Do the charges −1, −1.05 and 1.1 bind at masses 1, 1/2 and 1/4?

In the 3D continuum (ħ = 1), three particles with masses 1, 1/2 and 1/4 and charges −1, −1.05 and 1.1 have
H = p₁²/2 + p₂² + 2p₃² + 1.05/r₁₂ − 1.1/r₁₃ − 1.155/r₂₃.
E is the bottom of the spectrum at zero total momentum.

Final and intermediate bounds are rounded outwards (lower ones down, upper ones up), with their coefficients rounded in the safe direction. Percentages come from the printed numbers.

1. The threshold. The atom 13 has reduced mass 0.2 and energy −0.121 and the atom 23 has reduced mass 1/6 and energy −0.11116875, so binding means E < −0.121. Far away, particle 2 feels −0.105/r, which guarantees some binding but not how much.

2. One exponential. Any state's mean energy bounds E from above. Put r₁₂ = x + y, r₁₃ = x + z, r₂₃ = y + z, with volume r₁₂r₁₃r₂₃ dx dy dz. For the weight exp(−αx − βy − γz), let Π = αβγ. In units of 1/Π³, the overlap (the integral of 1) is 2(α + β + γ)(αβ + αγ + βγ) − 4Π, and the integral of 1/r₁₂ is 2α²β² + (α + β + γ)Π. By parts, ψ = e^(−F) has ⟨p²⟩ = ⟨∇²F⟩/2. Between two exponentials with exponents a, b and a′, b′ at a particle, its p² gives (a + b)(a′ + b′) − (ab′ + a′b)(1 − cos θ), with θ the angle there, and the integral of 1 − cos θ₁ is 4α²(β + γ). Take ψ = exp(−r₁₂/2 − 6r₁₃ − r₂₃/2).
ψ² has (α, β, γ) = (13, 2, 13), Π = 338 and overlap 2·28·221 − 4·338 = 11024. 1/r₁₂ gives 2·26² + 9464 = 10816, 1/r₁₃ gives 2·169² + 9464 = 66586 and 1/r₂₃ gives 2·26² + 9464 = 10816.
Then p₁² gives (1/2)·10816 + 6·66586 = 404924, p₂² gives (1/2)·10816 + (1/2)·10816 = 10816 and p₃² gives 6·66586 + (1/2)·10816 = 404924. The kinetic energy is (1/2)·404924 + 10816 + 2·404924 = 1023126 and the net attraction is −1.05·10816 + 1.1·66586 + 1.155·10816 = 74380.28.
Multiplying the exponents by λ gives ⟨H⟩ ≤ 92.8090λ² − 6.74712λ. At λ ≈ 0.03635, E ≤ −6.74712²/(4·92.8090) ≤ −0.12262. That is 1.3% below −0.121.

3. Two exponentials. Take ψ = φ + 0.8χ, with φ = exp(−r₁₂ − 8r₁₃ − r₂₃) and χ = exp(−3r₁₃ − 7r₂₃).
φ² has (α, β, γ) = (18, 4, 18), Π = 1296 and overlap 2·40·468 − 4·1296 = 32256. 1/r₁₂ gives 2·72² + 51840 = 62208, 1/r₁₃ gives 2·324² + 51840 = 261792 and 1/r₂₃ gives 2·72² + 51840 = 62208.
Then p₁² gives 62208 + 8·261792 = 2156544, p₂² gives 62208 + 62208 = 124416 and p₃² gives 8·261792 + 62208 = 2156544. The kinetic energy is (1/2)·2156544 + 124416 + 2·2156544 = 5515776 and the net attraction is −1.05·62208 + 1.1·261792 + 1.155·62208 = 294503.04.
φχ has (α, β, γ) = (12, 9, 19), Π = 2052 and overlap 2·40·507 − 4·2052 = 32352. 1/r₁₂ gives 2·108² + 82080 = 105408, 1/r₁₃ gives 2·228² + 82080 = 186048 and 1/r₂₃ gives 2·171² + 82080 = 140562. The three 1 − cos θ give 16128, 10044 and 30324.
Then p₁² gives 27·32352 − 3·16128 = 825120, p₂² gives 14·32352 − 7·10044 = 382620 and p₃² gives 90·32352 − 59·30324 = 1122564. The kinetic energy is (1/2)·825120 + 382620 + 2·1122564 = 3040308 and the net attraction is −1.05·105408 + 1.1·186048 + 1.155·140562 = 256323.51.
χ² has (α, β, γ) = (6, 14, 20), Π = 1680 and overlap 2·40·484 − 4·1680 = 32000. 1/r₁₂ gives 2·84² + 67200 = 81312, 1/r₁₃ gives 2·120² + 67200 = 96000 and 1/r₂₃ gives 2·280² + 67200 = 224000.
Then p₁² gives 3·96000 = 288000, p₂² gives 7·224000 = 1568000 and p₃² gives 3·96000 + 7·224000 = 1856000. The kinetic energy is (1/2)·288000 + 1568000 + 2·1856000 = 5424000 and the net attraction is −1.05·81312 + 1.1·96000 + 1.155·224000 = 278942.4.
Relative to φ², the other two have the weights 1.6·(12/19)³ ≈ 0.4030908 and 0.64·(27/35)³ ≈ 0.2938104. The sums are about 54698.73 for the norm, 8334924 for the kinetic energy and 479780.9 for the attraction.
Multiplying the exponents by λ gives ⟨H⟩ ≤ 152.379λ² − 8.77133λ. At λ ≈ 0.02878, E ≤ −8.77133²/(4·152.379) ≤ −0.12622.

Result: E ≤ −0.12622. The system is bound by at least 0.12622 − 0.121 = 0.00522, or about 4.3% of the atom's binding energy. A large basis gives −0.13039 (uncertified), so the proof finds about 56% of the binding.
Step 3's state has ⟨1/r₁₂⟩ ≤ 0.0677, ⟨1/r₁₃⟩ ≈ 0.192 and ⟨1/r₂₃⟩ ≈ 0.0972. So it stays below −0.121 while the coefficient of 1/r₁₂ is under 1.05 + 0.00522/0.0677 ≥ 1.127.

Second case. Three particles with masses 1, 1/2 and 1/4 and charges −1, −1.1 and 1.1 have
H = p₁²/2 + p₂² + 2p₃² + 1.1/r₁₂ − 1.1/r₁₃ − 1.21/r₂₃.

1. The threshold. The atom 13 has reduced mass 0.2 and energy −0.121 and the atom 23 has reduced mass 1/6 and energy −14641/120000, so binding means E < −14641/120000 ≈ −0.12201.

2. One exponential. Take ψ = exp(−r₁₂/2 − 6r₁₃ − r₂₃/2).
ψ² has (α, β, γ) = (13, 2, 13), Π = 338 and overlap 2·28·221 − 4·338 = 11024. 1/r₁₂ gives 2·26² + 9464 = 10816, 1/r₁₃ gives 2·169² + 9464 = 66586 and 1/r₂₃ gives 2·26² + 9464 = 10816.
Then p₁² gives (1/2)·10816 + 6·66586 = 404924, p₂² gives (1/2)·10816 + (1/2)·10816 = 10816 and p₃² gives 6·66586 + (1/2)·10816 = 404924. The kinetic energy is (1/2)·404924 + 10816 + 2·404924 = 1023126 and the net attraction is −1.1·10816 + 1.1·66586 + 1.21·10816 = 74434.36.
Multiplying the exponents by λ gives ⟨H⟩ ≤ 92.8090λ² − 6.75202λ. At λ ≈ 0.03638, E ≤ −6.75202²/(4·92.8090) ≤ −0.12280. That is 0.65% below −14641/120000.

3. Two exponentials. Take ψ = φ + 0.8χ, with φ = exp(−3r₁₃ − 7r₂₃) and χ = exp(−r₁₂ − 8r₁₃ − r₂₃).
φ² has (α, β, γ) = (6, 14, 20), Π = 1680 and overlap 2·40·484 − 4·1680 = 32000. 1/r₁₂ gives 2·84² + 67200 = 81312, 1/r₁₃ gives 2·120² + 67200 = 96000 and 1/r₂₃ gives 2·280² + 67200 = 224000.
Then p₁² gives 3·96000 = 288000, p₂² gives 7·224000 = 1568000 and p₃² gives 3·96000 + 7·224000 = 1856000. The kinetic energy is (1/2)·288000 + 1568000 + 2·1856000 = 5424000 and the net attraction is −1.1·81312 + 1.1·96000 + 1.21·224000 = 287196.8.
φχ has (α, β, γ) = (12, 9, 19), Π = 2052 and overlap 2·40·507 − 4·2052 = 32352. 1/r₁₂ gives 2·108² + 82080 = 105408, 1/r₁₃ gives 2·228² + 82080 = 186048 and 1/r₂₃ gives 2·171² + 82080 = 140562. The three 1 − cos θ give 16128, 10044 and 30324.
Then p₁² gives 27·32352 − 3·16128 = 825120, p₂² gives 14·32352 − 7·10044 = 382620 and p₃² gives 90·32352 − 59·30324 = 1122564. The kinetic energy is (1/2)·825120 + 382620 + 2·1122564 = 3040308 and the net attraction is −1.1·105408 + 1.1·186048 + 1.21·140562 = 258784.02.
χ² has (α, β, γ) = (18, 4, 18), Π = 1296 and overlap 2·40·468 − 4·1296 = 32256. 1/r₁₂ gives 2·72² + 51840 = 62208, 1/r₁₃ gives 2·324² + 51840 = 261792 and 1/r₂₃ gives 2·72² + 51840 = 62208.
Then p₁² gives 62208 + 8·261792 = 2156544, p₂² gives 62208 + 62208 = 124416 and p₃² gives 8·261792 + 62208 = 2156544. The kinetic energy is (1/2)·2156544 + 124416 + 2·2156544 = 5515776 and the net attraction is −1.1·62208 + 1.1·261792 + 1.21·62208 = 294814.08.
Relative to φ², the other two have the weights 1.6·(140/171)³ ≈ 0.87804295 and 0.64·(35/27)³ ≈ 1.3940964. The sums are about 105374.4 for the norm, 15783040 for the kinetic energy and 925419.5 for the attraction.
Multiplying the exponents by λ gives ⟨H⟩ ≤ 149.781λ² − 8.78220λ. At λ ≈ 0.02932, E ≤ −8.78220²/(4·149.781) ≤ −0.12873.

Result: E ≤ −0.12873. The system is bound by at least 0.12873 − 14641/120000 ≥ 0.00672, or about 5.5% of the atom's binding energy. A large basis gives −0.13360 (uncertified), so the proof finds about 58% of the binding.
Step 3's state has ⟨1/r₁₂⟩ ≤ 0.0726, ⟨1/r₁₃⟩ ≈ 0.174 and ⟨1/r₂₃⟩ ≈ 0.121. So it stays below −14641/120000 while the coefficient of 1/r₁₂ is under 1.1 + 0.00672/0.0726 ≥ 1.192.